Two-sided bounds on the ionization energies of chlorine monofluoride

Chlorine monofluoride, ClF, has a bond of 1.64 Å, with z pointing from Cl to F. Ĥ is the Coulomb Hamiltonian of 10 electrons (16 more are frozen) in 8 orbitals: 2π⁴ 7σ² 3π⁴ of Hartree–Fock (RHF) in cc-pVTZ, and the span of their 3 most occupied MP2 natural virtuals. Its rounded integrals define a finite-basis problem, not the continuum one. Energies are in eV, with totals counted from E(RHF) = −558.900 Eh. The Fock levels are 2π −19.60 (87% on F), 7σ −18.88 (60% on F), 3π −13.42 (87% on Cl), 8σ 6.93 (64% on Cl) and 4π 28.77. Percentages are uncertified weights of orbitals on atoms and, below, of vectors in excitations i → a of the RHF determinant (only the largest are listed).

ψ is the lowest of 326 ¹A₁ states (in C₂v). Bound the vertical ionization energies I₁ ≤ I₂ ≤ …, counted within each symmetry, to ²B₂ and ²A₁ states of ClF⁺ in the same orbitals, with trial spaces of up to n + 1 holes and n particles (1h, 2h1p, …) and sharp floors under higher levels. Bounds are rounded outwards. Widths are taken from the printed bounds; other table entries, intermediate steps and diagnostics use unrounded values.

As exceptions, the intervals for I + ε and comparisons between bounds come from the printed numbers. In the tables, the Ritz value θ₁ is an upper bound, and so is rounded up.

A converged Temple bound fixes ψ's energy at −2.4105. Counted from there, Ritz values θ_j are upper bounds on I_j. Let W be the Gram matrix of their residuals, with W₁₁ = σ₁². Let β_m be level m + 1, rounded down after an untimed diagonalization and proved by a Cholesky factorization, so that I_(m+1) ≥ β_m. If θ_m < β_m, the eigenvalues of the m×m matrix θ_j δ_jk − W_jk/√((β_m − θ_j)(β_m − θ_k)) are lower bounds on I₁ to I_m (Lehmann; Temple for m = 1).

²B₂ has 602 states, beginning with 93% 3π hole, 87% 2π hole, 98% 7σ 3π → 8σ and 47% 2π 3π² → 8σ², and β₁ = 17.09, β₂ = 25.34 and β₃ = 28.46. The bare 3π hole has θ = 13.418 + 2.410, and 17% of its variance is from 2h1p terms; its largest part is 26% 2π² 3π → 4π². At 3h2p, θ₁ = 12.965, θ₂ = 17.359, W₁₁ = 15.45, W₂₂ = 26.84 and |W₁₂| = 6.892. Temple gives I₁ ≥ 12.965 − 15.45/(17.09 − 12.965) ≈ 9.2. For m = 2 the diagonal is 12.965 − 15.45/12.375 = 11.72 and 17.359 − 26.84/7.981 = 14.00, and the coupling 6.892/√(12.375×7.981) = 0.693, so I₁ ≥ 11.52 and I₂ ≥ 14.19.
space | size | ms | θ₁ | σ₁ | I₁ ≥ (m = 1) | I₁ ≥ (m = 2) | I₁ ≥ (m = 3) | I₂ without β₁
1h | 2 | 0.7 | 15.83 | 13.8 | −135 | −67.28 | – | [−3.46, 22.02]
2h1p | 23 | 0.8 | 14.62 | 10.6 | −30.68 | −2.29 | −7.96 | [11.14, 18.34]
3h2p | 123 | 1 | 12.97 | 3.93 | 9.22 | 11.52 | −0.18 | [14.19, 17.36]
4h3p | 327 | 4 | 12.89 | 2.69 | 11.15 | 12.26 | 12.39 | [16.83, 17.12]
5h4p | 517 | 11 | 12.829 | 0.489 | 12.772 | 12.809 | 12.812 | [17.072, 17.093]
6h5p | 590 | 14 | 12.8272 | 0.210 | 12.8167 | 12.8235 | 12.8242 | [17.0902, 17.0915]
At 6h5p, m = 3 is 3.5 times as tight as Temple. At 3h2p, m = 3 is 3.5 times looser than Temple.

²A₁ has 580 states, beginning with 94% 7σ hole, 67% 3π² → 8σ, 59% 3π² → 8σ and 97% 2π 3π → 8σ, and β₁ = 20.05, β₂ = 20.57 and β₃ = 23.19. The bare 7σ hole has θ = 18.880 + 2.410, and 32% of its variance is from 2h1p terms; its largest part is 30% 2π² 7σ → 4π². At 3h2p, Temple gives I₁ ≥ 19.087 − 4.216²/(20.05 − 19.087) ≈ 0.62.
space | size | ms | θ₁ | σ₁ | I₁ ≥ (m = 1) | I₁ ≥ (m = 2) | I₁ ≥ (m = 3)
1h | 1 | 0.4 | 21.30 | 12.7 | – | – | –
2h1p | 18 | 0.7 | 20.00 | 8.58 | −1384 | – | −70.57
3h2p | 114 | 1 | 19.09 | 4.22 | 0.62 | – | −4.54
4h3p | 316 | 4 | 18.95 | 0.959 | 18.11 | 6.53 | 18.07
5h4p | 501 | 9 | 18.941 | 0.437 | 18.768 | 18.823 | 18.895
6h5p | 572 | 13 | 18.9392 | 0.0482 | 18.9370 | 18.9376 | 18.9385
At 5h4p, m = 3 is 3.8 times as tight as Temple. At 4h3p, m = 2 is 15 times looser than Temple.

The best bounds, including those from β, compare with Koopmans' theorem (ε is the Fock level, as rounded) as follows, for the distinct tabulated levels enclosed to within 2 eV:
state | largest part | I | width/I | Koopmans' −ε | I + ε
1 ²B₂ | 93% 3π hole | [12.8242, 12.8272] | 0.023% | 13.42 | [−0.5958, −0.5928]
2 ²B₂ | 87% 2π hole | [17.0902, 17.0915] | 0.0076% | 19.60 | [−2.5098, −2.5085]
1 ²A₁ | 94% 7σ hole | [18.9385, 18.9392] | 0.0037% | 18.88 | [0.0585, 0.0592]

So 2 ²B₂ lies at least 1.8470 eV below 1 ²A₁, against Koopmans' order.